Zero-point isotope shift between ¹²C⁸⁰Se and ¹³C⁸⁰Se

The ¹Σ⁺ state of ¹²C⁸⁰Se, not rotating, is modelled in cm⁻¹ on the whole line by

H = −5.83281 d²/dx² + V, V = 45180y² + 3700y³ + 2400y⁴ − 900y⁵, y = 1 − e⁻ˣ < 1.

Here x = 1.9(r − 1.694) for a bond length r in Å, and the reduced mass 10.4334 u gives the kinetic coefficient K = 5.83281. V was fitted to CCSD(T)/def2-TZVPP energies from 1.48 to 1.98 Å (rms error 4 cm⁻¹ about its unrounded minimum) and made to keep a single well outside that range; the rounded numbers define H.

For ¹³C⁸⁰Se (reduced mass 11.1836 u) V is the same and K = 5.44154. With E(K) the lowest eigenvalue, bound Δ = E(5.83281) − E(5.44154), and the rms spread of r in ¹²C⁸⁰Se. All claims are about this model, not about experiment.

Bounds, including derived ones and any figure marked "at least", are rounded outwards (lower ones down, upper ones up). Percentages of Δ come from the printed bounds, and ⟨V⟩ is the printed upper bound less the kinetic energy.

Sturm's theorem gives V ≥ 44077(y + 0.0004)² − 0.28, a Morse curve, so at each K used below

E(K) ≥ 1.0004√(44077K) − K/4 − 0.28.

This is 505.50 for ¹²C⁸⁰Se and 488.29 for ¹³C⁸⁰Se. The state exp(−px − be⁻ˣ) has kinetic energy Kp/2. For ¹²C⁸⁰Se, p = 87.56 and b = 88 give 255.3604 and ⟨V⟩ ≈ 256.8599, so E ≤ 512.2203, with energy variance 13.95. For ¹³C⁸⁰Se, p = 90.76 and b = 91.2 give 246.9371 and ⟨V⟩ ≈ 247.8420, so E ≤ 494.7791, with energy variance 12.80. From V ≥ 44000y², the next levels are at least 1506 and 1455.6. Temple's inequality subtracts 13.95/993.78 and 12.80/960.82, leaving the lower bounds 512.2062 and 494.7657.

Subtracting gives 10 ≤ Δ ≤ 24 with the Morse bound. But H is linear in K, so E(K) is concave, and the slope Δ/0.39127 lies between those of chords reaching a distance h further out on either side, to fictitious masses. Errors in E are then multiplied by 0.39127/h, while curvature costs more as h grows. With h = 3, the Morse formula gives E(8.83281) ≥ 621.71 and E(2.44154) ≥ 327.28, so

(621.71 − 512.2203)/3 ≤ Δ/0.39127 ≤ (494.7791 − 327.28)/3, or 14.2 ≤ Δ ≤ 21.9.

The table repeats this with three grades of bound on E, each also calculated at the fictitious masses. The last multiplies the trial state by a sextic in y (6 ms per mass), which gives [512.215591, 512.215592] and [494.774762, 494.774763] for the two real ones.

Δ from | Morse | Temple | Temple, 7 functions
subtraction | [10, 24] | [17.427, 17.455] | [17.440828, 17.440830]
h = 3 | [14.2, 21.9] | [15.3, 21.3] | [15.3, 21.3]
h = 0.8 | [13.0, 21.4] | [16.5, 18.5] | [16.5, 18.5]
h = 0.2 | [3, 31] | [16.96, 17.95] | [16.99, 17.92]
h = 0.05 | [−36, 69] | [16.99, 17.90] | [17.10, 17.80]
h = 0.01 | [−247, 272] | [16.5, 18.3] | [17.13, 17.76]

With the Morse bound, chords at h = 3 narrow the width from 80% of Δ to 44%. With Temple's, subtraction (0.16% of Δ) beats the best chords (5.2%, at h = 0.05). With 7 functions, subtraction (1.1×10⁻⁵% of Δ) beats the best chords (3.6%, at h = 0.01). The table's best ends give 17.440828 ≤ Δ ≤ 17.440830 cm⁻¹. The harmonic rule √45180·(√5.83281 − √5.44154) = 17.5168 is too high by at least 0.075; less the Morse term 0.39127/4 it is 17.4190, too low by at least 0.021.

The slope dE/dK is ⟨−d²/dx²⟩. Chords to K = 5.83281 ± 0.006, with 11 functions, put it between 43.7997 and 43.8225, so Heisenberg's inequality gives Var x ≥ 1/(4·43.8225). In the other direction, the sum rule Σₙ(Eₙ − E₀)|x₀ₙ|² = 5.83281 gives Var x ≤ 5.83281/(E₁ − E₀). From V ≥ 44300(y + 0.002)² − 7, E₂ ≥ 2503, and Lehmann's method with 10 functions proves E₁ − E₀ ≥ 1017.22. Dividing by the scale 1.9 Å⁻¹, the rms spread of r in ¹²C⁸⁰Se lies in [3.975, 3.986] pm. A grid solution has 3.981 pm, with 0.49% of the sum rule beyond n = 1 (both uncertified). The harmonic value 3.96702 pm is too low by at least 0.0079 pm.

Gaps and ratios use the printed bounds unless stated. Intermediate decimals and uncertified values are each rounded from full precision.